The mass polarization in the lowest ⁵D level of Fe²²⁺, from bounds on energies

Fe²²⁺ has four electrons around a clamped point nucleus of charge Z = 26. In the continuum, H = Σᵢ(pᵢ²/2 − 26/rᵢ) + Σᵢ<ⱼ 1/rᵢⱼ hartree. The sector ⁵D has spin 2, L = 2 and even parity, with multiplets at E₁ ≤ E₂ ≤ …. Enclose the mean of A = Σᵢ<ⱼ pᵢ·pⱼ in the exact state at E₁.

Bounds, including the one on the percentage change in the shift, are rounded outwards (lower ones down, upper ones up). Widths and that change come from the printed bounds.

Let E(s) be the lowest ⁵D level of H + sA. Using the exact state as a trial function for it gives E(s) ≤ E₁ + s⟨A⟩. So an upper bound on E₁ and a lower bound on E(s) confine ⟨A⟩, from below if s > 0 and from above if s < 0. With 320 Gaussians exp(−Σ aᵢⱼ rᵢ·rⱼ) times (uₓ + iu_y)(vₓ + iv_y), with u and v linear in the rᵢ, projected on ⁵D, E₁ ≤ −523.7213. That state has ⟨A⟩ = −65.83, which isn't a bound. A separate calculation gives E₁ ≥ −523.750 and E₂ ≥ −521.205.

With T the kinetic energy, (Σpᵢ)² ≥ 0 gives A ≥ −T, and Σ(pᵢ − pⱼ)² ≥ 0 gives A ≤ 3T. The virial theorem has ⟨T⟩ = −E₁, so for free −523.750 ≤ ⟨A⟩ ≤ 1571.250.

Temple's inequality for H + sA needs a lower bound ρ on its second level. The kinetic energy T + sA is at least (1 − s)T for s > 0, and (1 − 3|s|)T for s < 0. By dilation, −521.205 divided by the same factor will do. It sinks to −523.7213 at s = 0.0048 and s = −0.0016, which limits the steps. We reoptimize the Gaussians for each s, and use the form of the inequality that weights the residual by inverse kinetic energy, in ball arithmetic. The sixth column is the width of E(s)'s enclosure divided by the size of s.
s | ρ | E(s) ≤ | E(s) ≥ | ⟨A⟩ | width per step | seconds
−0.0005 | −521.988 | −523.6885 | −523.7835 | ≤ 125 | 190 | 320
−0.0002 | −521.518 | −523.7082 | −523.7822 | ≤ 305 | 370 | 290
−0.00005 | −521.284 | −523.7180 | −523.7848 | ≤ 1270 | 1300 | 320
0.00005 | −521.232 | −523.7246 | −523.7900 | ≥ −1374 | 1300 | 330
0.0002 | −521.310 | −523.7345 | −523.8020 | ≥ −404 | 340 | 310
0.0005 | −521.466 | −523.7543 | −523.8266 | ≥ −211 | 140 | 330

The best steps are 0.0005 and −0.0005, so −211 ≤ ⟨A⟩ ≤ 125, a width of 64% of the kinetic energy. At s = 0 the same inequality gives E₁ ≥ −523.7895, a width of only 0.068.

To first order a nucleus of mass M shifts the level by ⟨(Σpᵢ)²⟩/2M = (−E₁ + ⟨A⟩)/M. With −523.750 ≤ E₁ ≤ −523.7213, the numerator lies in [312, 649]. The sign of ⟨A⟩ isn't decided, but it changes the shift that reduced masses alone would give by at most 41%.